Local energies for the spin-1/2 XXZ model on a tree of seven sites

The bonds ⟨ij⟩ are 1–2, 2–3, 3–4, 3–5, 4–6, 5–7. H = Σ J [SᵢˣSⱼˣ + SᵢʸSⱼʸ + Δ SᵢᶻSⱼᶻ], in the sector whose total Sᶻ is N below its maximum. Enclose the lowest eigenvalue E₀ for
  (a) N = 2; J = 4; Δ = 1
  (b) N = 2; J = 4; Δ = −1/2
  (c) N = 2; J = 4; Δ = 1/2

Bounds are rounded outwards (lower ones down, upper ones up). Percentages come from the rounded numbers as printed.

(a) Turn sites 2, 4 and 5 by π about z, which reverses the sign of the transverse terms (Marshall). No off-diagonal element is positive, so by Perron–Frobenius some ground state is nonnegative and has every symmetry. Up to the site permutations (1 6 7)(2 4 5) and (1 6)(2 4), the amplitudes (with their weights) are ψ₁ on ↓↓↑↑↑↑↑ (3), ψ₂ on ↓↑↓↑↑↑↑ (3), ψ₃ on ↓↑↑↓↑↑↑ (6), ψ₄ on ↓↑↑↑↑↓↑ (3), ψ₅ on ↑↓↓↑↑↑↑ (3), ψ₆ on ↑↓↑↓↑↑↑ (3). The weight w counts the configurations that share an amplitude. H is symmetric for the squared norm Σ wψ², and ⟨H⟩ = Σ wψ(Hψ)/Σ wψ². On the amplitudes, H acts as
  (Hψ)₁ = 4ψ₁ − 2ψ₂
  (Hψ)₂ = −2ψ₁ − 2ψ₂ − 4ψ₃ − 2ψ₅
  (Hψ)₃ = −2ψ₂ − 2ψ₄ − 2ψ₆
  (Hψ)₄ = −4ψ₃ + 2ψ₄
  (Hψ)₅ = −2ψ₂ − 4ψ₆
  (Hψ)₆ = −4ψ₃ − 4ψ₅ − 2ψ₆
The row sums are 2, −10, −6, −2, −6, −10, so E₀ ≥ −10 (Gershgorin).

For any positive ψ, the lowest level is a weighted average of the entry-by-entry ratios Hψ/ψ, as the overlap of ψ with that nonnegative ground state shows. So the least ratio is a lower bound (Barta), while ⟨H⟩ is an upper bound. ψ = (1, 4, 3, 2, 4, 5) gives Hψ = (−4, −30, −22, −8, −28, −38), with ratios of about −4, −7.5, −7.33, −4, −7, −7.6. The least gives E₀ ≥ −38/5 = −7.6, and ⟨H⟩ = (−12 − 360 − 396 − 48 − 336 − 570)/(3 + 48 + 54 + 12 + 48 + 75) = −7.175.

ψ = (3, 15, 11, 5, 15, 20) gives Hψ = (−18, −110, −80, −34, −110, −144), with ratios of about −6, −7.33, −7.27, −6.8, −7.33, −7.2. The least gives E₀ ≥ −22/3 ≥ −7.3334, and ⟨H⟩ = (−162 − 4950 − 5280 − 510 − 4950 − 8640)/(27 + 675 + 726 + 75 + 675 + 1200) = −4082/563 ≤ −7.2504.

ψ = (4, 22, 16, 7, 22, 29) gives Hψ = (−28, −160, −116, −50, −160, −210), with ratios of about −7, −7.27, −7.25, −7.14, −7.27, −7.24. The least gives E₀ ≥ −80/11 ≥ −7.2728, and ⟨H⟩ = (−336 − 10560 − 11136 − 1050 − 10560 − 18270)/(48 + 1452 + 1536 + 147 + 1452 + 2523) = −8652/1193 ≤ −7.2523.

Hence −7.2728 ≤ E₀ ≤ −7.2523, a gap of 0.39% of the trial energy's depth below the best unsymmetrized configuration (at −2). Numerically (uncertified) E₀ ≈ −7.2524, so the lower bound has over 99% of the slack.

(b) Now
  (Hψ)₁ = −2ψ₁ − 2ψ₂
  (Hψ)₂ = −2ψ₁ + ψ₂ − 4ψ₃ − 2ψ₅
  (Hψ)₃ = −2ψ₂ − 2ψ₄ − 2ψ₆
  (Hψ)₄ = −4ψ₃ − ψ₄
  (Hψ)₅ = −2ψ₂ − 4ψ₆
  (Hψ)₆ = −4ψ₃ − 4ψ₅ + ψ₆
The row sums are −4, −7, −6, −5, −6, −7, so E₀ ≥ −7.

ψ = (3, 6, 5, 4, 6, 6) gives Hψ = (−18, −32, −32, −24, −36, −38), with ratios of about −6, −5.33, −6.4, −6, −6, −6.33. The least gives E₀ ≥ −32/5 = −6.4, and ⟨H⟩ = (−162 − 576 − 960 − 288 − 648 − 684)/(27 + 108 + 150 + 48 + 108 + 108) = −1106/183 ≤ −6.0437.

ψ = (8, 16, 15, 12, 17, 18) gives Hψ = (−48, −94, −92, −72, −104, −110), with ratios of about −6, −5.875, −6.13, −6, −6.12, −6.11. The least gives E₀ ≥ −92/15 ≥ −6.1334, and ⟨H⟩ = (−1152 − 4512 − 8280 − 2592 − 5304 − 5940)/(192 + 768 + 1350 + 432 + 867 + 972) = −9260/1527 ≤ −6.0641.

ψ = (29, 59, 57, 45, 65, 69) gives Hψ = (−176, −357, −346, −273, −394, −419), with ratios of about −6.07, −6.05, −6.07, −6.07, −6.06, −6.07. The least gives E₀ ≥ −419/69 ≥ −6.0725, and ⟨H⟩ = (−15312 − 63189 − 118332 − 36855 − 76830 − 86733)/(2523 + 10443 + 19494 + 6075 + 12675 + 14283) ≤ −6.0655.

Hence −6.0725 ≤ E₀ ≤ −6.0655, a gap of 0.17% of the trial energy's depth below the best unsymmetrized configuration (at −2). Numerically E₀ ≈ −6.06556, so the lower bound has over 99% of the slack.

(c) Now
  (Hψ)₁ = 2ψ₁ − 2ψ₂
  (Hψ)₂ = −2ψ₁ − ψ₂ − 4ψ₃ − 2ψ₅
  (Hψ)₃ = −2ψ₂ − 2ψ₄ − 2ψ₆
  (Hψ)₄ = −4ψ₃ + ψ₄
  (Hψ)₅ = −2ψ₂ − 4ψ₆
  (Hψ)₆ = −4ψ₃ − 4ψ₅ − ψ₆
The row sums are 0, −9, −6, −3, −6, −9, so E₀ ≥ −9.

ψ = (2, 5, 4, 2, 5, 6) gives Hψ = (−6, −35, −26, −14, −34, −42), with ratios −3, −7, −6.5, −7, −6.8, −7. The least gives E₀ ≥ −7, and ⟨H⟩ = (−36 − 525 − 624 − 84 − 510 − 756)/(12 + 75 + 96 + 12 + 75 + 108) = −845/126 ≤ −6.7063.

ψ = (4, 14, 11, 6, 14, 17) gives Hψ = (−20, −94, −74, −38, −96, −117), with ratios of about −5, −6.71, −6.73, −6.33, −6.86, −6.88. The least gives E₀ ≥ −117/17 ≥ −6.8824, and ⟨H⟩ = (−240 − 3948 − 4884 − 684 − 4032 − 5967)/(48 + 588 + 726 + 108 + 588 + 867) = −439/65 ≤ −6.7538.

ψ = (16, 70, 56, 29, 74, 90) gives Hψ = (−108, −474, −378, −195, −500, −610), with ratios of about −6.75, −6.77, −6.75, −6.72, −6.76, −6.78. The least gives E₀ ≥ −61/9 ≥ −6.7778, and ⟨H⟩ = (−5184 − 99540 − 127008 − 16965 − 111000 − 164700)/(768 + 14700 + 18816 + 2523 + 16428 + 24300) ≤ −6.7633.

Hence −6.7778 ≤ E₀ ≤ −6.7633, a gap of 0.25% of the trial energy's depth below the best unsymmetrized configuration (at −1). Numerically E₀ ≈ −6.7634, so the lower bound has over 99% of the slack.